A lower bound worked in full for H₂PO with P–H1 at 2.1 Å, (3e, 3o)

The model geometry is Cs, with these bond lengths in Å: P–O 1.52; each P–H 1.43. Angles: H1–P–H2 101°, H1–P–O 114°. From there P–H1 is set to 2.1 Å, the pieces moving rigidly. H is the Coulomb Hamiltonian of 3 electrons in the 3 natural orbitals of a doublet CASSCF/cc-pVDZ solution, with 11 inner orbitals kept full.

Orbitals (main atomic weights):
1: σ(P–H1); H1 1s 40%, P 3p 31%
2: mixed; P 3p 36%, O 2p 24%, H1 1s 23%
3: σ*(P–H1); P 3p 47%, H1 1s 36%

With E_pq = Σ_σ a†_pσ a_qσ, and leaving out the constant energy of the nuclei and inner orbitals, H = Σ h_pq E_pq + ½ Σ (pq|rs)(E_pq E_rs − δ_qr E_ps). The integrals below, rounded to whole millihartrees (mEh), define this finite model, whose lower bounds say nothing about the continuum. Those not related to them by permutation symmetry are zero.
h₁₁ = −1171, h₂₂ = −966, h₃₃ = −869, h₁₂ = 16, h₁₃ = −32, h₂₃ = −39
(11|11) = 416, (22|22) = 363, (33|33) = 433, (11|22) = 333, (11|33) = 407, (22|33) = 342
(12|12) = 74, (13|13) = 95, (23|23) = 72
(11|12) = −36, (11|13) = −2, (11|23) = 51, (12|13) = 56, (12|22) = 24, (12|23) = −59, (12|33) = −43, (13|22) = 4, (13|23) = −54, (13|33) = −10, (22|23) = −15, (23|33) = 45

Enclose its lowest doublet energy E by a trial state and a certificate short enough to check.

Energy bounds are rounded outwards (lower ones down, upper ones up), and floors on eigenvalues and the certificate's constant are rounded down. Gaps come from the printed energies.

The determinant Φ with occupations |210⟩ has E₀ = 2h₁₁ + h₂₂ + (11|11) + 2(11|22) − (12|12) = −2300. These orthogonal functions have its spin:
E₃₁²Φ/2, with coupling to Φ (13|13) = 95, lies −2h₁₁ + 2h₃₃ − (11|11) + (33|33) − 2(11|22) + 2(22|33) + (12|12) − (23|23) = 641 above it
E₂₁E₃₂Φ, with squared norm 2 and coupling to Φ −h₁₃ − (11|13) + 2(12|23) − (13|22) = −88
E₂₁E₃₁Φ, with coupling to Φ (12|13) = 56
E₃₁E₃₂Φ, with coupling to Φ (13|23) = −54
E₃₂Φ, with coupling to Φ h₂₃ + 2(11|23) − (12|13) = 7
On Φ and these, H − E₀ has the lower triangle [0; 95, 641; −88, 97, 733; 56, −9, −48, 474; −54, 16, 113, 59, 543; 7, −56, −72, −74, −44, 224]. The coefficients 1, −0.16, 0.1, −0.12, 0.09, −0.05 give E ≤ −2300 − 39.0033/1.0706 ≤ −2336.43. Full CI, which is numerically exact, gives E ≤ −2339.074, so the correlation energy E₀ − E is 39.074 mEh.

On 3 electrons, H is a sum over pairs of K = (h + h′)/2 + v, where h and h′ act on the pair's two electrons and v is their repulsion. A doublet has on average 1.5 singlet and 1.5 triplet pairs. Each costs at least K's lowest eigenvalue for its spin (the D condition). The normalized pair 11 has 2×(−1171)/2 + 416 = −755.0, and 12 has (−1171 − 966)/2 + 333 ± 74. Here are K's blocks, as rounded lower triangles, each with a floor on its eigenvalues that was proved by exact elimination.
Singlet 11, 12, 13, 22, 23, 33: [−755.0; −39.6, −661.5; −25.5, 87.5, −518.0; 74.0, 45.3, −83.4, −603.0; 79.2, −71.0, −89.0, −48.8, −503.5; 95.0, −76.4, −36.8, 72.0, 36.1, −436.0] ≥ −831.9
Triplet 12, 13, 23: [−809.5; −24.5, −708.0; −47.0, 19.0, −647.5] ≥ −825.3
So E ≥ −1.5×831.9 − 1.5×825.3 = −2485.8, a gap of 376% of the correlation energy.

Holes give the Q condition. The full shell has the Fock elements F₁₁ = −1171 + 416 + 2×333 − 74 + 2×407 − 95 = 556, F₂₂ = −966 + 363 + 2×333 − 74 + 2×342 − 72 = 601, F₃₃ = −869 + 433 + 2×407 − 95 + 2×342 − 72 = 895, F₁₂ = −28, F₁₃ = 23 and F₂₃ = 37, and the energy tr(h + F) = −954. Its 3 holes have −F for h and the same repulsion, and form 1.5 singlet and 1.5 triplet pairs.
Singlet 11, 12, 13, 22, 23, 33: [−140.0; −31.1, −171.5; −19.1, 88.5, −223.5; 74.0, 53.7, −83.4, −238.0; 79.2, −66.5, −83.0, −47.4, −334.0; 95.0, −76.4, −30.4, 72.0, 37.5, −462.0] ≥ −521.7
Triplet 12, 13, 23: [−319.5; −23.5, −413.5; −51.5, 25.0, −478.0] ≥ −497.1
So E ≥ −954 − 1.5×521.7 − 1.5×497.1 = −2482.2, a gap of 366%.

Subtracting squares first does better. Let γ_pq = ⟨E_pq⟩ and Γ_pq,rs = Σ_στ ⟨a†_pσ a†_qτ a_sτ a_rσ⟩ = Γ_qp,sr = Γ_rs,pq in a real state, so that ⟨H⟩ = Σ h_pq γ_pq + ½ Σ (pr|qs) Γ_pq,rs. ‖B‖² is ⟨B†B⟩ summed over any spin components, P†_pq = a†_p↑a†_q↓ + a†_q↑a†_p↓ (one term if p = q), and σ_pq = a†_p σ a_q with Pauli's matrices.
s₁ = ‖P†₁₂ + 0.89P†₁₃ − 0.27P†₂₃ − 0.09P†₃₃‖² = 3.7381 − 1.7921γ₁₁ − 1.0729γ₂₂ − 0.8731γ₃₃ + 0.4806γ₁₂ + 0.7002γ₁₃ − 1.8286γ₂₃ + Γ₁₂,₁₂ + Γ₁₂,₂₁ + 0.7921Γ₁₃,₁₃ + 0.7921Γ₁₃,₃₁ + 0.0729Γ₂₃,₂₃ + 0.0729Γ₂₃,₃₂ + 0.00405Γ₃₃,₃₃ + 1.78Γ₁₂,₁₃ − 0.54Γ₁₂,₂₃ + 1.78Γ₁₂,₃₁ − 0.54Γ₁₂,₃₂ − 0.18Γ₁₂,₃₃ − 0.4806Γ₁₃,₂₃ − 0.4806Γ₁₃,₃₂ − 0.1602Γ₁₃,₃₃ + 0.0486Γ₂₃,₃₃
s₂ = ‖P†₁₁ − 0.43P†₁₂ + 0.23P†₃₃ + 0.2P†₂₃‖² = 1.5027 − 1.1849γ₁₁ − 0.2249γ₂₂ − 0.0929γ₃₃ + 0.86γ₁₂ + 0.172γ₁₃ − 0.092γ₂₃ + 0.5Γ₁₁,₁₁ + 0.1849Γ₁₂,₁₂ + 0.1849Γ₁₂,₂₁ + 0.04Γ₂₃,₂₃ + 0.04Γ₂₃,₃₂ + 0.02645Γ₃₃,₃₃ − 0.86Γ₁₁,₁₂ + 0.4Γ₁₁,₂₃ + 0.23Γ₁₁,₃₃ − 0.172Γ₁₂,₂₃ − 0.172Γ₁₂,₃₂ − 0.1978Γ₁₂,₃₃ + 0.092Γ₂₃,₃₃
s₃ = ‖P†₂₂ − 0.61P†₁₃ + 0.58P†₁₁ + 0.1P†₃₃‖² = 2.0906 − 0.7085γ₁₁ − γ₂₂ − 0.3821γ₃₃ + 0.8296γ₁₃ + 0.1682Γ₁₁,₁₁ + 0.3721Γ₁₃,₁₃ + 0.3721Γ₁₃,₃₁ + 0.5Γ₂₂,₂₂ + 0.005Γ₃₃,₃₃ − 0.7076Γ₁₁,₁₃ + 0.58Γ₁₁,₂₂ + 0.058Γ₁₁,₃₃ − 1.22Γ₁₃,₂₂ − 0.122Γ₁₃,₃₃ + 0.1Γ₂₂,₃₃
s₄ = ‖σ₁₁ − 0.87σ₁₂ + 0.85σ₃₃ + 0.84σ₂₃‖² = 3γ₁₁ + 2.2707γ₂₂ + 4.2843γ₃₃ − 5.22γ₁₂ − 3Γ₁₁,₁₁ − 1.5138Γ₁₂,₁₂ − 0.7569Γ₁₂,₂₁ − 1.7Γ₁₃,₁₃ − 3.4Γ₁₃,₃₁ − 1.4112Γ₂₃,₂₃ − 0.7056Γ₂₃,₃₂ − 2.1675Γ₃₃,₃₃ + 5.22Γ₁₁,₁₂ − 1.68Γ₁₂,₁₃ − 3.36Γ₁₂,₃₁ + 4.3848Γ₁₃,₂₂ + 1.479Γ₁₃,₂₃ + 2.958Γ₁₃,₃₂ − 4.284Γ₂₃,₃₃
s₅ = ‖P†₂₂ + 0.87P†₁₃ − 0.78P†₁₁ − 0.13P†₃₃‖² = 3.1391 − 1.3653γ₁₁ − γ₂₂ − 0.7738γ₃₃ + 1.5834γ₁₃ + 0.3042Γ₁₁,₁₁ + 0.7569Γ₁₃,₁₃ + 0.7569Γ₁₃,₃₁ + 0.5Γ₂₂,₂₂ + 0.00845Γ₃₃,₃₃ − 1.3572Γ₁₁,₁₃ − 0.78Γ₁₁,₂₂ + 0.1014Γ₁₁,₃₃ + 1.74Γ₁₃,₂₂ − 0.2262Γ₁₃,₃₃ − 0.13Γ₂₂,₃₃

In ⟨H⟩ − 62s₁ − 180.1s₂ − 119.3s₃ − 8.4s₄ − 7.8s₅, these coefficients change:
constant: −3.7381×62 − 1.5027×180.1 − 2.0906×119.3 − 3.1391×7.8 ≥ −776.3
γ₁₁: −1171 + 1.7921×62 + 1.1849×180.1 + 0.7085×119.3 − 3×8.4 + 1.3653×7.8 ≈ −776.52
γ₂₂: −966 + 1.0729×62 + 0.2249×180.1 + 119.3 − 2.2707×8.4 + 7.8 ≈ −750.95
γ₃₃: −869 + 0.8731×62 + 0.0929×180.1 + 0.3821×119.3 − 4.2843×8.4 + 0.7738×7.8 ≈ −782.5
γ₁₂: 32 − 0.4806×62 − 0.86×180.1 + 5.22×8.4 ≈ −108.84
γ₁₃: −64 − 0.7002×62 − 0.172×180.1 − 0.8296×119.3 − 1.5834×7.8 ≈ −249.71
γ₂₃: −78 + 1.8286×62 + 0.092×180.1 ≈ 51.94
Γ₁₁,₁₁: 208 − 0.5×180.1 − 0.1682×119.3 + 3×8.4 − 0.3042×7.8 ≈ 120.71
Γ₁₂,₁₂: 333 − 62 − 0.1849×180.1 + 1.5138×8.4 ≈ 250.42
Γ₁₂,₂₁: 74 − 62 − 0.1849×180.1 + 0.7569×8.4 ≈ −14.94
Γ₁₃,₁₃: 407 − 0.7921×62 − 0.3721×119.3 + 1.7×8.4 − 0.7569×7.8 ≈ 321.87
Γ₁₃,₃₁: 95 − 0.7921×62 − 0.3721×119.3 + 3.4×8.4 − 0.7569×7.8 ≈ 24.15
Γ₂₂,₂₂: 181.5 − 0.5×119.3 − 0.5×7.8 = 117.95
Γ₂₃,₂₃: 342 − 0.0729×62 − 0.04×180.1 + 1.4112×8.4 ≈ 342.13
Γ₂₃,₃₂: 72 − 0.0729×62 − 0.04×180.1 + 0.7056×8.4 ≈ 66.2
Γ₃₃,₃₃: 216.5 − 0.00405×62 − 0.02645×180.1 − 0.005×119.3 + 2.1675×8.4 − 0.00845×7.8 ≈ 229.03
Γ₁₁,₁₂: −72 + 0.86×180.1 − 5.22×8.4 ≈ 39.04
Γ₁₁,₁₃: −4 + 0.7076×119.3 + 1.3572×7.8 ≈ 91
Γ₁₁,₂₂: 74 − 0.58×119.3 + 0.78×7.8 = 10.89
Γ₁₁,₂₃: 112 − 0.4×180.1 = 39.96
Γ₁₁,₃₃: 95 − 0.23×180.1 − 0.058×119.3 − 0.1014×7.8 ≈ 45.87
Γ₁₂,₁₃: 102 − 1.78×62 + 1.68×8.4 ≈ 5.75
Γ₁₂,₂₃: −118 + 0.54×62 + 0.172×180.1 ≈ −53.54
Γ₁₂,₃₁: 112 − 1.78×62 + 3.36×8.4 ≈ 29.86
Γ₁₂,₃₂: 8 + 0.54×62 + 0.172×180.1 ≈ 72.46
Γ₁₂,₃₃: −108 + 0.18×62 + 0.1978×180.1 ≈ −61.22
Γ₁₃,₂₂: −118 + 1.22×119.3 − 4.3848×8.4 − 1.74×7.8 ≈ −22.86
Γ₁₃,₂₃: −86 + 0.4806×62 − 1.479×8.4 ≈ −68.63
Γ₁₃,₃₂: −108 + 0.4806×62 − 2.958×8.4 = −103.05
Γ₁₃,₃₃: −20 + 0.1602×62 + 0.122×119.3 + 0.2262×7.8 ≈ 6.25
Γ₂₂,₃₃: 72 − 0.1×119.3 + 0.13×7.8 ≈ 61.08
Γ₂₃,₃₃: 90 − 0.0486×62 − 0.092×180.1 + 4.284×8.4 ≈ 106.4
Sharing each, unrounded, among its equal moments gives new integrals, and a new K.
Singlet 11, 12, 13, 22, 23, 33: [−535.09; −10.88, −528.26; −23.94, 30.79, −433.48; 10.89, −4.54, −16.16, −515.05; 28.26, −52.97, −113.05, −2.85, −358.39; 45.87, −43.29, −83.87, 61.08, 93.60, −324.44] ≥ −545.29
Triplet 12, 13, 23: [−498.37; 0.93, −481.79; −0.57, −10.00, −490.80] ≥ −498.43
So E ≥ −776.3 − 1.5×545.29 − 1.5×498.43 = −2341.88, a gap of 7.2%, and with the short trial state −2341.88 ≤ E ≤ −2336.43.

What each square buys, with the weights optimized afresh each time:
square | E ≥ with those up to it | E ≥ with all but it
s₁ | −2450.1 | −2436.6
s₂ | −2386.7 | −2387.5
s₃ | −2353.9 | −2386.7
s₄ | −2344.7 | −2353.9
s₅ | −2341.7 | −2344.7

A semidefinite program over all squares of aa, a†a† and a†a (DQG) certifies −2339.441 (a gap of 0.94%, in 0.02 s). Adding T1 and T2′, the sums of two squares of cubic operators whose three-electron terms cancel, gives −2339.075 (exact but for rounding).